Exactly solvable pieces for the spin-1/2 Heisenberg model on the diamond-decorated tungsten carbide net, J = (1/2, 1)

Spins 1/2 sit on the infinite tungsten carbide net with every bond replaced by a bonded pair of sites, each joined to both its ends. Its 3D cell has 14 sites (A1, A2, B1 to B12), and B6(−1,0,−1) is B6 shifted by (−1,0,−1) cells. Each cell's 30 bonds form two symmetry classes:
class 1, J₁ = 1/2: A1–B1, A1–B2, A1–B3, A1–B4, A1–B5, A1–B6(−1,0,−1), A1–B7, A1–B8(−1,0,−1), A1–B9, A1–B10, A1–B11, A1–B12, A2–B1(0,−1,0), A2–B2, A2–B3, A2–B4(1,0,0), A2–B5(0,−1,0), A2–B6, A2–B7(0,−1,1), A2–B8, A2–B9(0,−1,1), A2–B10(0,0,1), A2–B11(1,0,0), A2–B12(0,0,1) (making a connected net)
class 2, J₂ = 1: B1–B5, B2–B3, B4–B11, B6–B8, B7–B9, B10–B12 (making dimers)
H = Σ J Sᵢ·Sⱼ counts each bond once, with ħ = 1. Bound the ground-state energy per site, e.

Decimal bounds are rounded outwards (lower ones down, upper ones up). Gaps and percentages come from the printed numbers.

Let cₖ be the mean of ⟨S·S⟩ over class k. The classes have 12/7 and 3/7 bonds per site, so e = (6/7)c₁ + (3/7)c₂. An operator inequality on a small piece, averaged over its symmetry copies, constrains c₁ and c₂ in any state. Minimizing e under such constraints gives a lower bound. A piece's sites are numbered as listed, and a sum of spins shares its letter with its quantum number.

Single bonds allow −3/4 ≤ c₁, c₂ ≤ 1/4, so e ≥ −27/28, with the optimum c = (−3/4, −3/4).

Stars.
(a) On the three-arm star {B1, A1, B5, A2(0,1,0)}, K = S₂+S₃+S₄ and T = S₁+K give S₁·K = (1/2)T(T+1) − (1/2)K(K+1) − 3/8, with minimum −5/4 at (K, T) = (3/2, 1) (next −3/4 at (1/2, 0), then 1/4 at (1/2, 1)). Its bonds 1–2, 1–4 (class 1) and 1–3 (class 2) give 2c₁ + c₂ ≥ −5/4, which the last optimum's −9/4 violates.
By (a), e = (3/7)(2c₁ + c₂) ≥ −15/28, now at c = (−1/4, −3/4).

Simplices.
(b) On the triangle {A1, B1, B5}, T = S₁+S₂+S₃ gives S₁·S₂ + S₁·S₃ + S₂·S₃ = (1/2)T(T+1) − 9/8, with minimum −3/4 at T = 1/2 (next 3/4 at 3/2). Its bonds 1–2, 1–3 (class 1) and 2–3 (class 2) give 2c₁ + c₂ ≥ −3/4, which the last optimum's −5/4 violates.
By (b), e = (3/7)(2c₁ + c₂) ≥ −9/28, now at c = (0, −3/4).

Complete multipartite pieces.
(c) On the square {A1, A2, B2, B3} (opposite corners first), K = S₁+S₂, L = S₃+S₄ and T = K+L give K·L = (1/2)T(T+1) − (1/2)L(L+1) − (1/2)K(K+1), with minimum −2 at (K, L, T) = (1, 1, 0) (next −1 at (1, 1, 1)). Its four bonds of class 1 give 4c₁ ≥ −2, which the last optimum's 0 satisfies.
They gain nothing, as c = (0, −3/4) still satisfies the one inequality kept for these pieces.

Pieces with weighted inner bonds gain nothing, as c = (0, −3/4) still satisfies all 12 inequalities kept for these pieces, which aren't listed here.

Trial states give upper bounds.
Point the spins in a plane, with A1 at 0°, A2 at 0°, B1 at 120°, B2 at 120°, B3 at 240°, B4 at 120°, B5 at 240°, B6 at 120°, B7 at 120°, B8 at 240°, B9 at 240°, B10 at 120°, B11 at 240°, B12 at 240° in every cell. Then c₁ = (1/4)cos 120° and c₂ = (1/4)cos 120°, so e ≤ −9/56 < −0.1607.
Or isolate the bonds {B1, B5}, {B2, B3}, {B4, B11}, {B6, B8}, {B7, B9} and {B10, B12}, repeated in every cell, and leave the other two spins unpolarized. Rotation-averaged ground states make all other bonds vanish. So e ≤ (−6 × 3/4)/14 = −9/28 < −0.3214.

Each row keeps the pieces above it, except in the last column. Gaps run from the exact fractions above to the −9/28 of the product of pieces, relative to its magnitude.
pieces added | inequalities kept for these pieces (the strongest for each left side) | e ≥ | gap | e ≥ from these and single bonds
single bonds | 4 | −0.9643 | 200% | −0.9643
stars | 3 | −0.5358 | 67% | −0.5358
simplices | 1 | −0.3215 | 0% | −0.3215
complete multipartite pieces | 1 | −0.3215 | 0% | −0.7500
pieces with weighted inner bonds | 12 | −0.3215 | 0% | −0.3215
The last column also rests on:
  4c₁ + 2c₂ ≥ −3/2, from weights 2 (3–4) and 1 (1–3, 1–4, 2–3, 2–4) on the braced square {A1, A2, B2, B3}
  for complete multipartite pieces, e = (3/7)c₂ + (3/14)(4c₁) ≥ −9/28 − 3/7 = −3/4
  for pieces with weighted inner bonds, e = (3/14)(4c₁ + 2c₂) ≥ −9/28
Of the inequalities kept in all rows together, 13 aren't printed above, as no bound in the table needs them.

The bounds meet, so e = −9/28 and the product of pieces is an exact ground state. With e ≤ −9/28, single bonds and the lettered inequalities force −0.500 ≤ c₁ ≤ 0.000.

Varying J₁ alone also uses:
  12c₁ ≥ −7/2, from equal weights on the twelve-arm star {A1, B1, B2, B3, B4, B5, B7, B9, B10, B11, B12, B6(−1,0,−1), B8(−1,0,−1)}
  8c₁ + 2c₂ ≥ −5/2, from weights 2 (1–2, 1–3, 1–4, 1–5) and 1 (2–3, 4–5) on the bow tie {A1, B1, B5, B2, B3}
The bound is then a broken line:
J₁ | optimal c | e ≥
0 to 1/2 | (0, −3/4) | −9/28
1/2 to 1 | (−1/4, −1/4) | −3/28 − (3/7)J₁
1 to 2 | (−7/24, −1/12) | −1/28 − (1/2)J₁
From J₁ = 0 to 1/2 the bound equals the energy of the product of pieces, which is therefore a ground state there.